Bounds on the charge dispersion of a superconducting island with Josephson energy −5 cos φ + cos 2φ − 1.6 cos 6φ

A superconducting island has H = 4(n − g)² + V in units of its charging energy e²/2C, with V = −5 cos φ + cos 2φ − 1.6 cos 6φ. The phase φ has period 2π, and n = −i d/dφ counts Cooper pairs, with no cut-off. The offset charge is g. Bound the charge dispersion, Δ, which is the ground energy at g = ½ minus that at g = 0.

Bounds, including derived ones, are rounded outwards (lower ones down, upper ones up). The relative width of Δ's interval comes from the printed numbers.

Gauging g away makes ψ periodic at g = 0 and antiperiodic at g = ½. Let E₀ be the lowest periodic level, and E₊ and E₋ the lowest even and odd antiperiodic ones, so that Δ = min(E₊, E₋) − E₀. In z = cos φ, V = −51.2z⁶ + 76.8z⁴ − 26.8z² − 5z + 0.6. Each of these states has the sign of a known function G, so μₜ = ∫zᵗ Gψ dφ are moments of a positive measure (Handy and Bessis). Write (H − E)Gh = GR, with primes for d/dz. Then ∫GRψ = 0 for h = zᵗ is their recursion, and their Hankel minors are nonnegative.
For E₀, with G = 1 and μ₀ = 1:
  R = (4z² − 4)h″ + 4zh′ + (−51.2z⁶ + 76.8z⁴ − 26.8z² − 5z + 0.6 − E)h
  −51.2μₜ₊₆ + 76.8μₜ₊₄ − 26.8μₜ₊₂ − 5μₜ₊₁ + [0.2(20t² + 3) − E]μₜ − 4t(t − 1)μₜ₋₂ = 0
  μ₆ = (3 − 5E − 25μ₁ − 134μ₂ + 384μ₄)/256
  μ₇ = (23μ₁ − 5Eμ₁ − 25μ₂ − 134μ₃ + 384μ₅)/256
  μ₈ = (−71 − 15E − 75μ₁ − 236μ₂ − 10Eμ₂ − 50μ₃ + 884μ₄)/512
  μ₄μ₆ − μ₅² = (3μ₄ − 5Eμ₄ − 25μ₁μ₄ − 134μ₂μ₄ + 384μ₄² − 256μ₅²)/256 ≥ 0
For E₊, with G = cos(φ/2) and μ₀ = 1:
  R = (4z² − 4)h″ + (8z − 4)h′ + (−51.2z⁶ + 76.8z⁴ − 26.8z² − 5z + 1.6 − E)h
  −51.2μₜ₊₆ + 76.8μₜ₊₄ − 26.8μₜ₊₂ − 5μₜ₊₁ + [0.8(5t² + 5t + 2) − E]μₜ − 4tμₜ₋₁ − 4t(t − 1)μₜ₋₂ = 0
  μ₆ = (8 − 5E − 25μ₁ − 134μ₂ + 384μ₄)/256
  μ₇ = (−20 + 48μ₁ − 5Eμ₁ − 25μ₂ − 134μ₃ + 384μ₅)/256
  μ₈ = (−56 − 15E − 155μ₁ − 146μ₂ − 10Eμ₂ − 50μ₃ + 884μ₄)/512
  μ₄μ₆ − μ₅² = (8μ₄ − 5Eμ₄ − 25μ₁μ₄ − 134μ₂μ₄ + 384μ₄² − 256μ₅²)/256 ≥ 0
For E₋, with G = sin(φ/2) and μ₀ = 1:
  R = (4z² − 4)h″ + (8z + 4)h′ + (−51.2z⁶ + 76.8z⁴ − 26.8z² − 5z + 1.6 − E)h
  −51.2μₜ₊₆ + 76.8μₜ₊₄ − 26.8μₜ₊₂ − 5μₜ₊₁ + [0.8(5t² + 5t + 2) − E]μₜ + 4tμₜ₋₁ − 4t(t − 1)μₜ₋₂ = 0
  μ₆ = (8 − 5E − 25μ₁ − 134μ₂ + 384μ₄)/256
  μ₇ = (20 + 48μ₁ − 5Eμ₁ − 25μ₂ − 134μ₃ + 384μ₅)/256
  μ₈ = (−56 − 15E + 5μ₁ − 146μ₂ − 10Eμ₂ − 50μ₃ + 884μ₄)/512
  μ₄μ₆ − μ₅² = (8μ₄ − 5Eμ₄ − 25μ₁μ₄ − 134μ₂μ₄ + 384μ₄² − 256μ₅²)/256 ≥ 0

An h with R > 0 contradicts this, and so excludes E. For G = 1 and E = −1.985,
  h = z⁸ + 10z⁷ + 15z⁶ − 12.5z⁵ − 24.2z⁴ + 1.16z³ + 14.33z² + 39.25z + 44.56
  h′ = 8z⁷ + 70z⁶ + 90z⁵ − 62.5z⁴ − 96.8z³ + 3.48z² + 28.66z + 39.25
  h″ = 56z⁶ + 420z⁵ + 450z⁴ − 250z³ − 290.4z² + 6.96z + 28.66
  R = −51.2z¹⁴ − 512z¹³ − 691.2z¹² + 1408z¹¹ + 2364.24z¹⁰ − 1292.392z⁹ − 2785.671z⁸ + 325.338z⁷ + 1504.907z⁶ + 141.9995z⁵ − 378.993z⁴ − 78.7914z³ + 37.46505z² + 7.82125z + 0.5476
R is positive for −1 < z < 1, with minimum 0.048 at z ≈ 0.535. As h > 0 too, the local energy E + R/h exceeds E, and E₀ > −1.985 (Barta).
For G = 1 and E = −1.956,
  h = −z⁸ − 10z⁷ − 14.5z⁶ + 12.6z⁵ + 23.5z⁴ − 1.35z³ − 14.06z² − 38.4z − 43.4
  h′ = −8z⁷ − 70z⁶ − 87z⁵ + 63z⁴ + 94z³ − 4.05z² − 28.12z − 38.4
  h″ = −56z⁶ − 420z⁵ − 435z⁴ + 252z³ + 282z² − 8.1z − 28.12
  R = 51.2z¹⁴ + 512z¹³ + 665.6z¹² − 1413.12z¹¹ − 2290z¹⁰ + 1309.8z⁹ + 2704.716z⁸ − 388.34z⁷ − 1451.59z⁶ − 58.2344z⁵ + 354.504z⁴ + 39.3694z³ − 33.77736z² − 2.3504z + 1.5496
R is positive for −1 < z < 1, with minimum 0.065 at z ≈ 0.716. Here h < 0, so the local energy E + R/h is below E, and E₀ < −1.956.
For G = cos(φ/2) and E = −1.89,
  h = −z⁸ + 1000z⁷ + 3000z⁶ − 830z⁵ − 4610z⁴ − 400z³ + 1780z² + 4460z + 9210
  h′ = −8z⁷ + 7000z⁶ + 18000z⁵ − 4150z⁴ − 18440z³ − 1200z² + 3560z + 4460
  h″ = −56z⁶ + 42000z⁵ + 90000z⁴ − 16600z³ − 55320z² − 2400z + 3560
  R = 51.2z¹⁴ − 51200z¹³ − 153676.8z¹² + 119296z¹¹ + 466458.8z¹⁰ − 70059z⁹ − 530875.49z⁸ − 24306z⁷ + 279544z⁶ + 33801.3z⁵ − 66664.9z⁴ − 8864z³ + 5884.2z² + 555.4z + 62.9
R is positive for −1 < z < 1. Also h > 0, so E₊ > −1.89.
For G = cos(φ/2) and E = −1.864,
  h = z⁸ − 200z⁷ − 600z⁶ + 160z⁵ + 926z⁴ + 81z³ − 356z² − 900z − 1845
  h′ = 8z⁷ − 1400z⁶ − 3600z⁵ + 800z⁴ + 3704z³ + 243z² − 712z − 900
  h″ = 56z⁶ − 8400z⁵ − 18000z⁴ + 3200z³ + 11112z² + 486z − 712
  R = −51.2z¹⁴ + 10240z¹³ + 30796.8z¹² − 23552z¹¹ − 93518z¹⁰ + 13495.8z⁹ + 106715.464z⁸ + 5488z⁷ − 55996z⁶ − 8166.56z⁵ + 13527.464z⁴ + 2452.584z³ − 1251.184z² − 188.6z + 56.92
R is positive for −1 < z < 1, with minimum 2.5 at z ≈ 0.233. Here h < 0, so the local energy E + R/h is below E, and E₊ < −1.864.
Together these prove 0.066 < E₊ − E₀ < 0.121. The table has the best bounds found as more moments are used, each with an exactly checked h. Diagonalization guides the search for E.

moments up to | E₀ | E₊ | E₋ | Δ | seconds
z⁶ | [−5.7, 6.7] | [−4.7, 7.6] | [−4.7, 7.6] | ≤ 13.3 | 0.1
z⁸ | [−3.7, −0.3] | [−3.6, −0.2] | [0.5, 3.8] | ≤ 3.5 | 0.1
z¹⁰ | [−3.6, −0.3] | [−3.5, −0.2] | [0.6, 3.7] | ≤ 3.4 | 0.1
z¹² | [−2.36, −1.4] | [−1.99, −1.70] | [1.6, 2.57] | ≤ 0.66 | 0.1
z¹⁶ | [−1.980, −1.961] | [−1.886, −1.868] | [2.148, 2.165] | [0.075, 0.112] | 0.2
z²⁰ | [−1.970405, −1.970368] | [−1.877521, −1.877491] | [2.156318, 2.156351] | [0.092847, 0.092914] | 0.4

The last interval for Δ has a width of 7.2×10⁻⁴ times its midpoint. At g = ½ the ground state is even about φ = 0 in this gauge, and the first excitation energy lies in [4.033809, 4.033872].

The same method gives Δ as the capacitance is scaled, with V and the unit of energy kept.

factor | Δ
0.5 | [0.564781, 0.564798]
1 | [0.092847, 0.092914]
2 | [0.0077209, 0.0077260]
3 | [0.00119298, 0.00119374]